Weighted cluster bounds for the spinless t–V model on a two-dimensional net with hexagons, 8-rings and five sites per cell at n = 1/2

Spinless fermions move on an infinite two-dimensional lattice with sites A, B, C, D and E in each cell. Each cell's bonds, with the far end's cell offset in brackets, are of three types:
  α: A–B, D–B(1,1)
  β: A–C, D–E, A–C(1,0), D–E(1,0)
  γ: A–D
Coordination numbers are 4 for A and D, and 2 for B, C and E.

  H = Σ_bonds [−t T_ij + V q_i q_j],

with T_ij = c†_i c_j + h.c. and q_i = n_i − ½. Here t = 1 and V = 6. There are n = 1/2 fermions per site, or 5/2 per cell, and e is the ground-state energy per site. How well do clusters of 2 to 14 sites bound e from below?

Bounds are rounded outwards (lower ones down, upper ones up). Unless stated otherwise, gaps and percentages come from the printed numbers.

Single bonds. First write H as a sum of two-site operators h.
  α, 2 per cell (1 = A, 2 = B): h = −T_12 + 6 q_1 q_2. With N = 0 to 2 fermions the lowest levels are 1.5, −2.5 and 1.5.
  β, 4 per cell (1 = A, 2 = C): the same h as α.
  γ, 1 per cell (1 = A, 2 = D): the same h as α.
The minima add, so e ≥ [2 × (−2.5) + 4 × (−2.5) − 2.5]/5 = −3.5000.

Upper bounds come from trial states. Uncorrelated sites, filled at random, have energy 0. A Hartree–Fock state in a doubled cell (densities that differ by up to 0.97 on equivalent sites) gives e ≤ −2.2089. Separate strips holding 13/14 of the bonds, in matrix-product states of bond dimension 20, give e ≤ −2.1984. A gap is the distance from a lower bound to −2.2089, relative to the energy 2.2089 gained over the uncorrelated sites.

Anderson's clusters. Averaging a ground state over the lattice's symmetries keeps its energy and gives equivalent terms equal means. The equivalent sites are A ~ D and C ~ E. So if a cluster operator h has the same total coefficient, for each type of term, as one cell of H, then 5e = ⟨h⟩, which is at least the lowest level λ of h over all sectors of particle number. Particle–hole symmetry makes a chemical potential unnecessary. A cluster's means refer to the lowest state of h, or to a mixture if there are several. Several clusters (I, II, …) may share h, and then their λ add. In equal sharing, each of them counts once for every symmetric copy that it has per cell. The table gives the lower bound on e when each total is shared equally, and when the shares are optimized. Sites are named by position, so B10 is site B of cell (1,0).
row | sites | shape | bonds | largest sector | equal weights | optimized | gap | seconds
(a) | A00 B00 C00; A00 C00 D00 | path; path | 1α 1β; 1β 1γ | 3 | −2.5473 | −2.5166 | 14% | <0.1
(b) | A00 B00 C00 D00 | star | 1α 1β 1γ | 6 | −2.4549 | −2.4549 | 11% | <0.1
(c) | A00 B00 C00 D00 C10 | star | 1α 2β 1γ | 10 | −2.2625 | −2.2625 | 2.4% | <0.1
(d) | A00 B00 C00 D00 E00 C10 | tree | 1α 3β 1γ | 20 | −2.3433 | −2.2549 | 2.1% | <0.1
(e) | A00 B00 C00 D00 A10 C10 | tree | 1α 3β 1γ | 20 | −2.3191 | −2.2416 | 1.5% | <0.1
(f) | A00 B00 D00 A10 C10 D10 E10 | 6-ring, one dangling site | 1α 4β 2γ | 35 | −2.4285 | −2.3118 | 4.7% | 0.1
(g) | A00 A10 B10 C10 D10 A20 C20 | tree | 1α 4β 1γ | 35 | −2.3684 | −2.2376 | 1.3% | <0.1
(h) | A00 B00 D00 A10 B10 C10 D10 E10 | 6-ring, two dangling sites | 2α 4β 2γ | 70 | −2.3318 | −2.2941 | 3.9% | <0.1
(i) | D00 A01 A11 B11 C11 D11 A21 C21 | tree | 2α 4β 1γ | 70 | −2.3920 | −2.2251 | 0.73% | 0.1
(j) | A00 B00 C00 D00 E00 A10 C10 D10 E10 | 6-ring, three dangling sites | 1α 6β 2γ | 126 | −2.3605 | −2.2329 | 1.1% | 0.4
(k) | A00 D00 A10 B10 C10 D10 E10 A20 C20 | 6-ring, three dangling sites | 1α 6β 2γ | 126 | −2.3968 | −2.2336 | 1.1% | 0.2
(l) | A00 B00 C00 D00 E00 A10 C10 D10 E10 B11 | 6-ring, four dangling sites | 2α 6β 2γ | 252 | −2.2848 | −2.2228 | 0.63% | 0.3
(m) | A00 D00 A10 B10 C10 D10 E10 A20 C20 D20 E20 B21 | two 6-rings, two dangling sites | 2α 8β 3γ | 924 | −2.3335 | −2.2208 | 0.54% | 0.8
(n) | A00 D00 A10 C10 D10 E10 A11 B11 D11 A21 B21 C21 D21 E21 | two 6-rings, 8-ring | 4α 8β 4γ | 3432 | −2.2981 | −2.2777 | 3.1% | 2
(o) | A00 B00 C00 D00 A10 B10 C10 D10 E10 A20 C20 D20 E20 B21 | two 6-rings, four dangling sites | 3α 9β 3γ | 3432 | −2.2794 | −2.2206 | 0.53% | 14
With equal weights (d), (e), (f), (g), (h), (i), (j), (k), (l), (m), (n) and (o) each lose to some smaller cluster. Optimized, (d) with 6 sites beats every equal-weight row. At equal size, optimized (g) beats (f), (i) beats (h) and (o) beats (n) despite having fewer bonds.

Number the sites as listed, from 1. Row (a) has bonds α 12, β 13 in I and β 12, γ 13 in II. Its optimized weights round to
  h on I = −2 T_12 − 2.67 T_13 + 12 q_1 q_2 + 16 q_1 q_3.
  h on II = −1.33 T_12 − T_13 + 8 q_1 q_2 + 6 q_1 q_3.
With 0, 1, 2, … fermions the lowest levels are about 7.00, −8.391, −8.391, 7.00 on I; 3.50, −4.192, −4.192, 3.50 on II. The proved minima give e ≥ [−8.3906 − 4.1923]/5 ≥ −2.5166.

Row (d) has bonds α 12, β 13 16 45, γ 14. Its optimized weights round to
  h = −2 T_12 − 3.68(T_13 + T_16)/2 − 0.32 T_45 − T_14 + 12 q_1 q_2 + 24.08(q_1 q_3 + q_1 q_6)/2 − 0.08 q_4 q_5 + 6 q_1 q_4.
The levels are about 10.50, −11.276, −11.274, −8.63, −11.274, −11.276, 10.50. The proved minimum gives e ≥ −11.2765/5 = −2.2553. A separate certificate, not shown, has less rounded coefficients, and its own minimum over all particle numbers gives −2.2549.

Row (e) has bonds α 12, β 13 16 56, γ 14. Its optimized weights round to
  h = −2 T_12 − 2.11 T_13 − T_16 − 0.89 T_56 − T_14 + 12 q_1 q_2 + 0.74 q_1 q_3 + 23.44 q_1 q_6 − 0.18 q_5 q_6 + 6 q_1 q_4.
The levels are about 10.50, −11.206, −11.208, −10.69, −11.208, −11.206, 10.50. The proved minimum gives e ≥ −11.2079/5 ≥ −2.2416.

Row (i) has bonds α 14 34, β 25 35 38 78, γ 36. In its certificate, h is the sum over rows of the coefficient times the average of the operators.
operators | equal share | mean at equal shares (uncertified) | optimized coefficient, rounded
T_ij on α bonds, total −2:
  T_14 | 1/2 | 0.67 | −0.52
  T_34 | 1/2 | 0.16 | −1.48
T_ij on β bonds, total −4:
  T_25, T_78 | 1/2 | 0.67 | −1.04
  T_35, T_38 | 1/2 | 0.16 | −2.96
q_i q_j on α bonds, total 12:
  q_1 q_4 | 1/2 | −0.25 | −0.09
  q_3 q_4 | 1/2 | −0.18 | 12.09
q_i q_j on β bonds, total 24:
  q_2 q_5, q_7 q_8 | 1/2 | −0.25 | −0.19
  q_3 q_5, q_3 q_8 | 1/2 | −0.18 | 24.19
The terms that leave no choice add −T_36 + 6 q_3 q_6.
The levels are about 10.50, −11.115, −11.120, −11.125, −11.126, −11.125, −11.120, −11.115, 10.50. The proved minimum gives e ≥ −11.1256/5 ≥ −2.2252. A separate certificate with less rounded coefficients gives −2.2251. Equal weights let ⟨T_25⟩ exceed ⟨T_35⟩ by 0.51, and the optimum brings both to about 0.19.

Reweighting (i) gains 0.1669, or 91% of its gap at equal weights. By the unrounded bounds of separate runs, reweighting only q_i q_j gives 82% of that gain and only T_ij gives 69%.

The gap 0.0162 of (i) splits among the terms of H by the difference of their uncertified means:
term | coefficient per site | mean in the bound | in the best trial state | part of the gap
T_ij on α bonds | −0.4 | 0.18903 | 0.16060 | 0.0114
T_ij on β bonds | −0.8 | 0.18906 | 0.16063 | 0.0227
T_ij on γ bonds | −0.2 | 0.11285 | 0.10481 | 0.0016
q_i q_j on α bonds | 2.4 | −0.23516 | −0.23871 | −0.0085
q_i q_j on β bonds | 4.8 | −0.23516 | −0.23871 | −0.0170
q_i q_j on γ bonds | 1.2 | −0.23545 | −0.23047 | 0.0060

Result: −2.2206 ≤ e ≤ −2.2089, a gap of 0.53%. The lower bound comes from row (o), by a separate certificate that is not shown.